Ten spins with all-to-all anisotropic exchange: bounds from sums of squares

Ten spins ½ in a fully symmetric state have ferromagnetic couplings along x and antiferromagnetic ones along y, in a field (10, 0, 20). On the 11 states of S = 5, with [S_x, S_y] = iS_z,
H = −2 S_x² + S_y² − 10 S_x − 20 S_z.
Bound the lowest eigenvalue E.

Bounds are rounded outwards (lower ones down, upper ones up). Gaps and percentages come from the printed numbers, unless stated otherwise.

A coherent state along the unit vector n has ⟨S_x²⟩ = 22.5 n_x² + 2.5, so ⟨H⟩ = −45 n_x² + 22.5 n_y² − 50 n_x − 100 n_z − 2.5. At n = (√0.5904, 0, 0.64), E ≤ −131.486. At the unrounded minimum the curvatures of ⟨H⟩/S are 23.61 and 40.07, so harmonic fluctuations would lower its −131.4882 by (√40.07 − √23.61)²/4, to −132.0292 (uncertified). With m the projection on the unrounded best n, the states m = 4 and 3 lie 31.8 and 61.2 above m = 5, and |⟨5|H|3⟩| ≈ 6.13. Mixing m ≥ 3 gives E ≤ −132.1025, m ≥ 1 gives E ≤ −132.1351 and m ≥ −3 gives E ≤ −132.1377.

Berezin–Lieb. H is an integral over coherent-state projectors, which resolve the identity, of a function found by S_x → 6 n_x and S_x² → 6·6.5 n_x² − 3. So E is at least that function's minimum on the sphere. The function is −78 n_x² + 39 n_y² − 60 n_x − 120 n_z + 3. Adding 113.1 (n² − 1) and completing squares, E ≥ 3 − 113.1 − 30²/35.1 − 60²/113.1 ≥ −167.572.

Real squares. Adding 3.12 times the Casimir S_x² + S_y² + S_z² = 30 gives H + 93.6 = 1.12 S_x² + 4.12 S_y² + 3.12 S_z² − 10 S_x − 20 S_z. Completing each square, E ≥ −93.6 − 5²/1.12 − 10²/3.12 ≥ −147.973. Equality would need the sharp values S_x ≈ 4.46, S_y = 0 and S_z ≈ 3.21, against ΔS_y ΔS_z ≥ |⟨S_x⟩|/2 ≈ 2.23.

Complex squares are positive too, and bring in the commutators:
A = 0.929 S_x + 0.842 iS_y − 3.4775, A†A = 0.863041 S_x² + 0.708964 S_y² − 6.461195 S_x − 0.782218 S_z + 12.09300625,
B = 2.929 S_z − 3.045 iS_y − 9.579, B†B = 9.272025 S_y² + 8.579041 S_z² − 8.918805 S_x − 56.113782 S_z + 91.757241.
With 2.929 times the Casimir,
H + 87.87 = 0.929 S_x² + 3.929 S_y² + 2.929 S_z² − 10 S_x − 20 S_z = A†A/0.929 + B†B/2.929 + r S_y² − 3.4775²/0.929 − 9.579²/2.929,
where r = 3.929 − 0.842²/0.929 − 3.045²/2.929 ≈ 0.00026 > 0. So E ≥ −87.87 − 3.4775²/0.929 − 9.579²/2.929 ≥ −132.215.

Diagonalization gives E ≤ −132.137797, which is about 0.650 below the best coherent state's −131.4882. Gaps are shares of that 0.650. The ground state's unrounded moments give ⟨A†A/0.929⟩ ≈ 0.047, ⟨B†B/2.929⟩ ≈ 0.029 and ⟨r S_y²⟩ ≈ 0.00048. The harmonic estimate is too high by 17%. The best sums of squares of polynomials of degree d in the spin give these bounds, beside the (uncertified) moments of their dual solutions. Each row has its own certificate, which isn't printed, so d = 1 can beat the rounded squares above.
d | operators | E ≥ | gap | ⟨S_x²⟩ | ⟨S_y²⟩ | ⟨S_z²⟩ | ⟨S_x⟩ | ⟨S_z⟩ | time
1 | 4 | −132.213877 | 12% | 15.54 | 1.80 | 12.65 | 3.75 | 3.27 | 30 ms
2 | 9 | −132.137807 | 0.0015% | 15.60 | 1.87 | 12.53 | 3.76 | 3.26 | 60 ms
exact | – | −132.137798 | – | 15.60 | 1.87 | 12.53 | 3.76 | 3.26 | –

For other spins, with the linear terms multiplied by S/5, the energy, that scale and each method's gap are below. The row S = 5 uses the figures above, and the others unrounded ones.
S | E ≤ | scale | Berezin–Lieb | real squares | d = 1 | d = 2
5/2 | −33.150 | 0.359 | 5242% | 2141% | 30% | ≤0.01%
5 | −132.137 | 0.650 | 5451% | 2436% | 12% | 0.0015%
10 | −528.132 | 1.22 | 5619% | 2632% | 5.4% | ≤0.01%
20 | −2112.220 | 2.37 | 5708% | 2738% | 2.6% | ≤0.01%